Order of two Bloch levels at M in a hexagonal lattice with space group P3̄m1

A particle in the infinite continuum has H = −∇² + V, with

V = −0.1 C₁ + 0.05 C₂
C₁ = cos z
C₂ = cos(x + z) + cos(y − z) + cos(x − y − z)

The coordinates are the phases bᵢ·r of the cell's reciprocal basis, so ∇² = ∂x² + ∂x∂y + ∂y² + 0.25∂z², with energies in units of ħ²b₁²/2m. Reciprocal vectors G = (h, j, l) have integer entries, and |G|² = h² + hj + j² + 0.25l².

At Bloch vector k = (1/2, 0, 0), sector A is even under (x, y, z) → (−x, −x + y, −z) and (x, x − y, z). Sector B is even under (x, x − y, z), and odd under (−x, −x + y, −z). Bound their lowest levels, E_A and E_B, and Δ = E_B − E_A.

Bounds are rounded outwards (lower ones down, upper ones up). Percentages and bounds on Δ come from the printed numbers.

Term by term V ≥ −(0.1×1 + 0.05×3) = −0.25, and subdividing the cell proves V ≥ v = −0.218.

Sector A has symmetrized waves of kinetic energy 0.25, 0.5, 0.5, …, of which eleven are needed.

function | kinetic energy t | mean square
f₁ = cos(x/2) | 0.25 | 1/2
f₂ = cos(x/2 + z) | 0.5 | 1/2
f₃ = cos(x/2 − z) | 0.5 | 1/2
f₄ = cos(x/2 − y) | 0.75 | 1/2
f₅ = cos(x/2 − y) cos z | 1 | 1/4
f₆ = cos(x/2 + 2z) | 1.25 | 1/2
f₇ = cos(x/2 − 2z) | 1.25 | 1/2
f₈ = cos(3x/2 − y − z) + cos(x/2 + y − z) | 2 | 1
f₉ = cos(3x/2) | 2.25 | 1/2
f₁₀ = cos(3x/2 + z) | 2.5 | 1/2
f₁₁ = cos(3x/2 − y − 2z) + cos(x/2 + y − 2z) | 2.75 | 1

C₁f₁ = (1/2) f₂ + (1/2) f₃
C₂f₁ = (1/2) f₂ + f₅ + (1/2) f₈ + (1/2) f₁₀
Vf₁ = −0.025 f₂ − 0.05 f₃ + 0.05 f₅ + 0.025 f₈ + 0.025 f₁₀
C₁f₃ = (1/2) f₁ + (1/2) f₇
C₂f₃ = f₄ + (1/2) f₆ + (1/2) f₉ + (1/2) f₁₁
Vf₃ = −0.05 f₁ + 0.05 f₄ + 0.025 f₆ − 0.05 f₇ + 0.025 f₉ + 0.025 f₁₁

So f₁ has energy θ = 0.25, and squared couplings (after normalization) w₂ = 0.025² = 0.000625, w₃ = 0.05² = 0.0025, w₅ = 0.05²/2 = 0.00125, w₈ = 0.025²×2 = 0.00125 and w₁₀ = 0.025² = 0.000625. Orthogonal to f₁ and f₃, H ≥ t + v ≥ 0.5 − 0.218 = 0.282. So E = 0.2259 is a lower bound if the Schur complement of H − E on f₁ and f₃ is nonnegative. Each other function lowers that by at most the product of its couplings over t + v − E, which leaves 1/2 × [[a, b], [b, c]], with
a = 0.0241 − 0.000625/0.0561 − 0.00125/0.5561 − 0.00125/1.5561 − 0.000625/2.0561 ≥ 0.0096
c = 0.2741 − 0.0025/0.3061 − 0.003125/0.8061 − 0.000625/1.8061 − 0.00125/2.3061 ≥ 0.26116
b = −0.05
As a > 0 and ac ≥ b², E_A ≥ 0.2259. From above, f₁ + u f₃ has energy (0.25 − 0.1 u + 0.5 u²)/(1 + u²), and u = 0.19 gives E_A ≤ 0.2404.

Sector B starts at t = 0.25, 0.5, 0.5, …, of which ten are needed.

function | t | mean square
g₁ = sin(x/2) | 0.25 | 1/2
g₂ = sin(x/2 + z) | 0.5 | 1/2
g₃ = sin(x/2 − z) | 0.5 | 1/2
g₄ = cos(x/2 − y) sin z | 1 | 1/4
g₅ = sin(x/2 + 2z) | 1.25 | 1/2
g₆ = sin(3x/2 − y) + sin(x/2 + y) | 1.75 | 1
g₇ = cos(x/2 − y) sin 2z | 1.75 | 1/4
g₈ = sin(3x/2 − y − z) + sin(x/2 + y − z) | 2 | 1
g₉ = sin(3x/2 + z) | 2.5 | 1/2
g₁₀ = sin(3x/2 + 2z) | 3.25 | 1/2

C₁g₁ = (1/2) g₂ + (1/2) g₃
C₂g₁ = −(1/2) g₂ + g₄ + (1/2) g₈ + (1/2) g₉
Vg₁ = −0.075 g₂ − 0.05 g₃ + 0.05 g₄ + 0.025 g₈ + 0.025 g₉
C₁g₂ = (1/2) g₁ + (1/2) g₅
C₂g₂ = −(1/2) g₁ + (1/2) g₆ + g₇ + (1/2) g₁₀
Vg₂ = −0.075 g₁ − 0.05 g₅ + 0.025 g₆ + 0.05 g₇ + 0.025 g₁₀

Here θ = 0.25, and w₂ = 0.075² = 0.005625, w₃ = 0.05² = 0.0025, w₄ = 0.05²/2 = 0.00125, w₈ = 0.025²×2 = 0.00125 and w₉ = 0.025² = 0.000625. Keeping g₁ and g₂, with E = 0.198 below 0.5 − 0.218:
a = 0.052 − 0.0025/0.084 − 0.00125/0.584 − 0.00125/1.584 − 0.000625/2.084 ≥ 0.019
c = 0.302 − 0.0025/0.834 − 0.0025/1.334 − 0.000625/2.834 ≥ 0.2969
b = −0.075
As a > 0 and ac ≥ b², E_B ≥ 0.198. From above, g₁ + u g₂ has energy (0.25 − 0.15 u + 0.5 u²)/(1 + u²), and u = 0.28 gives E_B ≤ 0.2293.

So far −0.0424 ≤ Δ ≤ 0.0034, which leaves the order open. Now let P project on a sector's n functions of least kinetic energy, listed above or not. Ritz's upper bound ignores the rest. Schur's lower bound keeps the couplings to them, but lowers V to −0.218 among them. Aronszajn's lowers W = V + 0.218 ≥ 0 to WP(PWP)⁻¹PW, and also bounds the second level, which Temple's inequality needs.

sector | n | Ritz (upper) | Schur | Aronszajn | Temple | (upper − best lower)/splitting | time
A | 1 | 0.250 | 0.205 | 0.211 | 0.054 | 229% | 4 ms
A | 3 | 0.2381 | 0.2343 | 0.2344 | 0.2240 | 22% | 4 ms
A | 7 | 0.2361 | 0.2349 | 0.2349 | 0.2285 | 7.0% | 3 ms
A | 16 | 0.235092 | 0.235059 | 0.235059 | 0.234786 | 0.19% | 3 ms
A | 36 | 0.23506190 | 0.23506183 | 0.23506183 | 0.23506054 | 0.00041% | 12 ms
B | 1 | 0.250 | 0.172 | 0.186 | −0.102 | 375% | 2 ms
B | 3 | 0.2209 | 0.2172 | 0.2173 | 0.2083 | 21% | 2 ms
B | 8 | 0.2190 | 0.2178 | 0.2179 | 0.2123 | 6.5% | 2 ms
B | 18 | 0.218027 | 0.218007 | 0.218007 | 0.217831 | 0.12% | 3 ms
B | 40 | 0.21800855 | 0.21800849 | 0.21800849 | 0.21800740 | 0.00035% | 5 ms

Hence −0.01705341 ≤ Δ ≤ −0.01705328, and B is lower. Among all the levels at this k (uncertified), E_A is band 2 and E_B is band 1.

First-order perturbation theory gives Δ = 0, missing the splitting. Second order gives 0.25 − 0.003125/0.25 − 0.00125/0.75 − 0.00125/1.75 − 0.000625/2.25 ≈ 0.23484 for A, which is provably too low, by about 1.3% of |Δ|. For B it gives 0.25 − 0.008125/0.25 − 0.00125/0.75 − 0.00125/1.75 − 0.000625/2.25 ≈ 0.21484, which is provably too low, by about 19% of |Δ|.

Against E_A ≈ 0.235062, at n = 7 the Ritz value, 0.236067, is 0.001005 too high and the Schur bound, 0.234942, is 0.000120 too low. The omitted part of the state has mean kinetic energy 2.1 and mean potential −0.02 (uncertified), where the bound assumes −0.218. Giving every omitted function the least of their kinetic energies, 1.75, makes the Schur bound 0.234601, which multiplies its error by 3.8. Using the floor −0.25 instead makes the Schur bound 0.234919, which multiplies its error by 1.2.